Bose–Hubbard model on the strained honeycomb lattice at fixed chemical potential: moment bootstrap

Each site of the infinite strained honeycomb lattice (zigzag chains, joined by vertical bonds) holds any number of bosons, n = b†b. A site has 2 zigzag bonds and 1 vertical bond.
H = −Σ_zigzag (b_i†b_j + h.c.) − ½ Σ_vertical (b_i†b_j + h.c.) + 2 Σ n_i(n_i − 1) − Σ n_i.
Bound e, the lowest energy per site over all particle numbers.

Bounds and proved ranges are rounded outwards (lower ends down, upper ends up). Gaps come from the rounded bounds.

For a first lower bound, dropping (b_i − b_j)†(b_i − b_j) ≥ 0 from every bond leaves 2n(n − 1) − (7/2)n on each site. For n = 0, 1, 2, … this convex function starts 0, −7/2, −3, 3/2, so e ≥ −7/2.

Trial states give the upper bounds −2.214 from a mean-field product with ⟨n⟩ = 1.16 and |⟨b⟩| = 0.99; −2.274 from a product of clusters of 4 sites.

The bootstrap works with the moments of a large periodic lattice's ground state, which stays a ground state when averaged over the space group, complex conjugation and the global phase. Let 1 be a neighbour of site 0 across a zigzag bond and 2 be a neighbour across a vertical bond, and average over the choices. Then
e = −⟨n⟩ + 2⟨b†²b²⟩ − 2⟨b₀†b₁⟩ − ½⟨b₀†b₂⟩.
Minimizing this under constraints that the ground state obeys gives a lower bound. For any operators O, the matrix ⟨O†O′⟩ is positive (positivity), and ⟨[H, O]⟩ = 0 (stationarity). As no O can lower the energy, the matrix G(O, O′) = ½⟨O†[H, O′] + O′†[H, O]⟩ is positive too (stability). For example,
G(b, b) = ⟨n⟩ − 4⟨b†²b²⟩ + 2⟨b₀†b₁⟩ + ½⟨b₀†b₂⟩
G(b†, b†) = −1 + 7⟨n⟩ + 4⟨b†²b²⟩ − 2⟨b₀†b₁⟩ − ½⟨b₀†b₂⟩
G(n, n) = 2⟨b₀†b₁⟩ + ½⟨b₀†b₂⟩
G(b², b²) = −2⟨b†²b²⟩ − 8⟨b†³b³⟩ + 4⟨b₀†²b₀b₁⟩ + ⟨b₀†²b₀b₂⟩
G(b†b², b†b²) = −3⟨b†²b²⟩ − 11⟨b†³b³⟩ − 4⟨b†⁴b⁴⟩ + 4⟨b₀†²b₀b₁⟩ + ⟨b₀†²b₀b₂⟩ + 2⟨b₀†³b₀²b₁⟩ + ½⟨b₀†³b₀²b₂⟩
G(b†², b†²) = 4 + 56⟨n⟩ + 50⟨b†²b²⟩ + 8⟨b†³b³⟩ − 8⟨b₀†b₁⟩ − 2⟨b₀†b₂⟩ − 4⟨b₀†²b₀b₁⟩ − ⟨b₀†²b₀b₂⟩
G(b, b†b²) = −3⟨b†²b²⟩ − 4⟨b†³b³⟩ + 2⟨b₀†²b₀b₁⟩ + ½⟨b₀†²b₀b₂⟩

The first rung is positivity for the operators 1, b₀², b₀³, and b, b† and n on site 0 and its 3 neighbours. Later rungs add stationarity and stability, which grow with the moments in use, and these groups of operators with their adjoints (not counting any that the first rung has):
hops (6 operators): b_i†b_j, n_j on bonds at site 0
far (30 operators): b within three steps
two-step (18 operators): b_i†b_k for two-step paths that contain site 0
cubics (32 operators): b_i, n_i b_i, n_i b_j, b_i†b_j² on the hops' bonds
pairs (13 operators): b_i², b_i b_j there
quartics (19 operators): b_i†²b_i², b_i†²b_i b_j, n_i n_j there
integers: ⟨O†(n₀ − m)(n₀ − m − 1)O′⟩ is positive, for m = 0…3 and O of degree 2 or less
Each dual certificate is checked in interval arithmetic. Its residual is controlled by a priori bounds ⟨b†ᵏbᵏ⟩ ≤ 1.9, 1.7, 1.6, 1.7, … for k = 1, 2, …, which follow from G(bᵏ, bᵏ) ≥ 0.

Each row keeps the earlier constraints. Where there was a choice, the first column shows the gap that each candidate would leave, and the best was taken. Gaps to −2.274 are relative to the size of the best trial state's hopping energy, which is 2.48.
gap if added | added | moments | largest matrix | e ≥ | gap | seconds (other candidates excluded)
– | first rung | 11 | 5 | −3.782 | 61% | 0.02
– | stationarity and stability | 21 | 5 | −3.782 | 61% | 0.02
hops 15%, far 61%, two-step 35%, cubics 18%, pairs 61%, quartics 46%, integers 49% | hops | 80 | 11 | −2.648 | 15% | 0.04
far 15%, two-step 12%, cubics 10%, pairs 12%, quartics 9.6%, integers 15% | quartics | 179 | 30 | −2.512 | 9.6% | 0.1
far 9.6%, two-step 7.0%, cubics 9.0%, pairs 9.6%, integers 9.3% | two-step | 269 | 48 | −2.447 | 7.0% | 0.1
far 6.6%, cubics 6.4%, pairs 6.8%, integers 6.9% | cubics | 471 | 48 | −2.432 | 6.4% | 0.3
far 4.7%, pairs 6.4%, integers 6.3% | far | 873 | 48 | −2.391 | 4.7% | 1
pairs 4.7%, integers 4.7% | integers | 881 | 48 | −2.391 | 4.7% | 2
– | pairs | 881 | 48 | −2.391 | 4.7% | 2
The last rung has 125 stationarity equations. Its gap is 9.0% without stability, 6.5% without cubics, 6.4% without quartics, 6.3% without far, 6.0% without hops, 6.0% without two-step, 4.8% without stationarity and still 4.7% without integers or without pairs.

Some optimal moments of the first and last rungs follow. They are uncertified, and quantities at an optimum use their unrounded values. Extremizing a moment on the last rung, with the energy held below the best trial state's, proves a range for it. A dash marks a first-rung moment that isn't in e.
moment | first rung | last rung | proved range
⟨n⟩ | 1.38 | 1.18 | 1.05 to 1.29
⟨b†²b²⟩ | 0.52 | 0.67 | 0.45 to 0.84
⟨b₀†b₁⟩ | 1.38 | 1.03 | 0.85 to 1.12
⟨b₀†b₂⟩ | 1.38 | 0.98 | 0.60 to 1.10
⟨n₀n₁⟩ | – | 1.28 | 0.99 to 1.53
⟨b†³b³⟩ | – | 0.16 | 0.06 to 0.23
At the last optimum, G(b, b†b²)² ≤ G(b, b) G(b†b², b†b²) reads 0.538² ≤ 1.06 × 1.10. The density is strictly between 1 and 2, which excludes a Mott insulator of integer filling. In all, −2.391 ≤ e ≤ −2.274. Fitted to the last rung's moments, the operator A ≈ b₀ + 0.79n₀b₀ − 0.6 Σ_zigzag b_j − 0.29 Σ_vertical b_j + 0.045n₀ Σ_zigzag b_j + 0.032n₀ Σ_vertical b_j − 0.14 Σ_zigzag n_j b_j − 0.064 Σ_vertical n_j b_j has ⟨A†A⟩ = 0.0032 before rounding, against 1.2 for its first term alone, so its square is a nearly tight constraint.

With stationarity, stability, hops, quartics and two-step added, at other chemical potentials:
coefficient of Σ n | e ≥ | trial state's e | ⟨n⟩
1 | −0.61 | −0.48 | 0.38 to 0.81
0 | −1.40 | −1.24 | 0.62 to 1.09
−2 | −3.77 | −3.57 | 1.14 to 1.62
−3 | −5.35 | −5.13 | 1.41 to 1.89